Extended Bose–Hubbard model on the sawtooth chain at filling 1/2

Each site of the infinite sawtooth chain (a base chain of A sites, with a tip B joined to both ends of each base bond) holds any number of bosons, n = b†b. An A site (1/2 of all) has 2 tip bonds and 2 base bonds, and a B site has 2 tip bonds.
H = −Σ_tip K_ij − 3 Σ_base K_ij + Σ_tip n_i n_j + 3 Σ_base n_i n_j + Σ u_i, with K_ij = b_i†b_j + h.c. and u = 2n(n − 1).
Bound e, the lowest energy per site at mean density ⟨n⟩ = 1/2.

Bounds and percentage ranges are rounded outwards (lower ends down, upper ends up). Gaps and other percentages come from the printed numbers.

Anderson's bound writes H as a sum of overlapping cluster Hamiltonians h, each at least its lowest level. A chemical potential handles the density: replacing u by v = u + 2.1n shifts e by 1.05. Each h conserves N = Σ n, so small N can be diagonalized (levels at or near the minimum are rounded down, to certified floors). For the tail of large N, h is bounded by a sum of one-site floors, since ±K_ij ≤ n_i + n_j, and n_i n_j ≥ 0.
A tip bond, from A to B, has h = −K₁₂ + n₁n₂ + (1/8)v₁ + ½v₂. On |0, 2⟩, |1, 1⟩, |2, 0⟩ it is [4.1, −√2, 0; −√2, 37/16, −√2; 0, −√2, 1.025]. For N = 0…4 the lowest levels are 0, −0.4185, −0.043, 0.981, 2.587. For whole n the floor is 0.25n² − 0.9875n ≥ n − 3.95 on A and n² − 0.95n ≥ n − 0.95 on B, so h ≥ N − 4.9, which is at least 0.1 from N = 5 on.
A base bond has h = −3K₁₂ + 3n₁n₂ + (3/8)(v₁ + v₂). On |1, 1⟩, |2, 0⟩ (symmetrized) it is [4.575, −6; −6, 3.075]. For N = 0…6 the lowest levels are 0, −2.213, −2.2217, −0.046, 4.284, 10.713, 19.132. For whole n the floor is 0.75n² − 2.9625n ≥ 2.3n − 9.05 on each end, so h ≥ 2.3N − 18.1, which is at least −2 from N = 7 on.
So e ≥ −1.05 − 0.4185 + 1/2 × (−2.2217) ≥ −2.580.

For the star of bonds around an A site, let h be 0.82u + 0.63n at the centre, plus the mean of u + 1.38n − 2K + 2n n_centre over its 2 tip neighbours, plus the mean of 0.18u + 0.75n − 3K + 3n n_centre over its 2 base neighbours. For N = 0…5 the lowest levels are 0, −2.004, −2.743, −2.739, −2.286, −1.54, and none is below −0.581 from there to N = 20. For whole n the floor is 1.64n² − 6.01n ≥ 1.4n − 8.26 on the centre, n² − 1.31n ≥ 1.4n − 1.71 on each of 2 tips and 0.18n² − 1.305n ≥ 1.4n − 10.12 on each of 2 tips, so h ≥ 1.4N − 31.92, which is at least −2.52 from N = 21 on. The stars add up to H with u replaced by u + 1.38n, so e ≥ −0.69 + 1/2 × (−2.743) ≥ −2.062.

Trial states bound e from above. The best Gutzwiller product of one-site states that was found has probabilities P(0), P(1), … ≈ 0.477, 0.405, 0.105, 0.012, 0.001, <0.001, … with |⟨b⟩| = 0.80 on A, and 0.678, 0.301, 0.021, <0.001, … with |⟨b⟩| = 0.57 on B. From its unrounded amplitudes, on-site energy 0.3383, neighbours' interaction 0.8702 and hopping −2.8312 give e ≤ −1.622. Products of clusters of 2 and 1 sites, holding 1/2 of the base bonds, give −1.699. Matrix-product states of bond dimension 2, 4, 8 and 12 give −1.860, −1.886, −1.891 and −1.891.

In the table, a cluster's bonds first have equal weights within a class, each with its share of its ends. Then each u, n, K_ij and n_i n_j gets its own weight. The chemical potential is optimized for every entry. Sectors up to the listed N (lower for a row's smaller clusters) are certified one by one, on symmetric states, which hold the lowest level by Perron–Frobenius. A star's rim is the bonds among its tips. An asterisk means that the tail's floor is reached, so a higher N could do better. Gaps from the reweighted bounds to −1.891 are relative to T = 2.90, the size of the hopping energy in the matrix-product state.
clusters | sites | N ≤ | states in the largest sector | e ≥ (equal) | e ≥ (reweighted) | gap | seconds
bonds | 2, 2 | 24 | 25 | −2.577 | −2.535* | 22% | 0.1
triangles | 3 | 11 | 42 | −2.328 | −2.328 | 15% | 0.05
stars | 5, 3 | 22 | 4368 | −2.129 | −2.061 | 5.9% | 2
stars with their rims | 5, 3 | 22 | 7514 | −2.187 | −2.061 | 5.9% | 2

Once averaged over the lattice's symmetries, a state has the same ⟨n⟩, ⟨u⟩ and ⟨K⟩ throughout each class, and reweighting exploits that. The optimum of the equally weighted stars with their rims has these uncertified averages (leaving out a cluster whose bonds' best weights are nearly 0, where any missing share lies):
part | averages | its best share of the class's u or K
α: 1 A site of degree 4 | ⟨n⟩ = 0.71, ⟨u⟩ = 0.61 | 0.82
β: 2 B sites of degree 2 | ⟨n⟩ = 0.24, ⟨u⟩ = 0.03 | 1.00
γ: 2 A sites of degree 2 | ⟨n⟩ = 0.66, ⟨u⟩ = 0.44 | 0.18
2 tip bonds α–β | ⟨K⟩ = 0.79 | 1.00
2 base bonds α–γ | ⟨K⟩ = 1.36 | 1.00
2 tip bonds β–γ | ⟨K⟩ = 0.78 | <0.01
After reweighting, ⟨u⟩ = 0.62 on A sites, ⟨u⟩ = 0.04 on B sites, ⟨K⟩ = 0.87 to 0.88 on tip bonds and ⟨K⟩ = 1.44 on base bonds. Leaving the weights of n, of u or of the bonds unoptimized gives −2.065, −2.117 or −2.155. With all weights free, also making equivalent sites agree on every P(n) up to n = 4 gives −2.060. Thus −2.060 ≤ e ≤ −1.891, and the Gutzwiller bound is too high by 9.2% to 16% of T.

With the hopping scaled by s, using reweighted stars:
s | e ≥ | Gutzwiller e ≤ | its largest |⟨b⟩|
1/4 | −0.171 | −0.018 | 0.40
1/2 | −0.667 | −0.370 | 0.64
3/4 | −1.325 | −0.946 | 0.74
5/4 | −2.835 | −2.351 | 0.84
3/2 | −3.628 | −3.110 | 0.86
2 | −5.242 | −4.677 | 0.89
As e is concave in s, the true hopping energy at s = 1 is at least (−5.242 + 1.891)/1 = −3.351 and at most (−1.891 + 0.667)/0.5 = −2.448.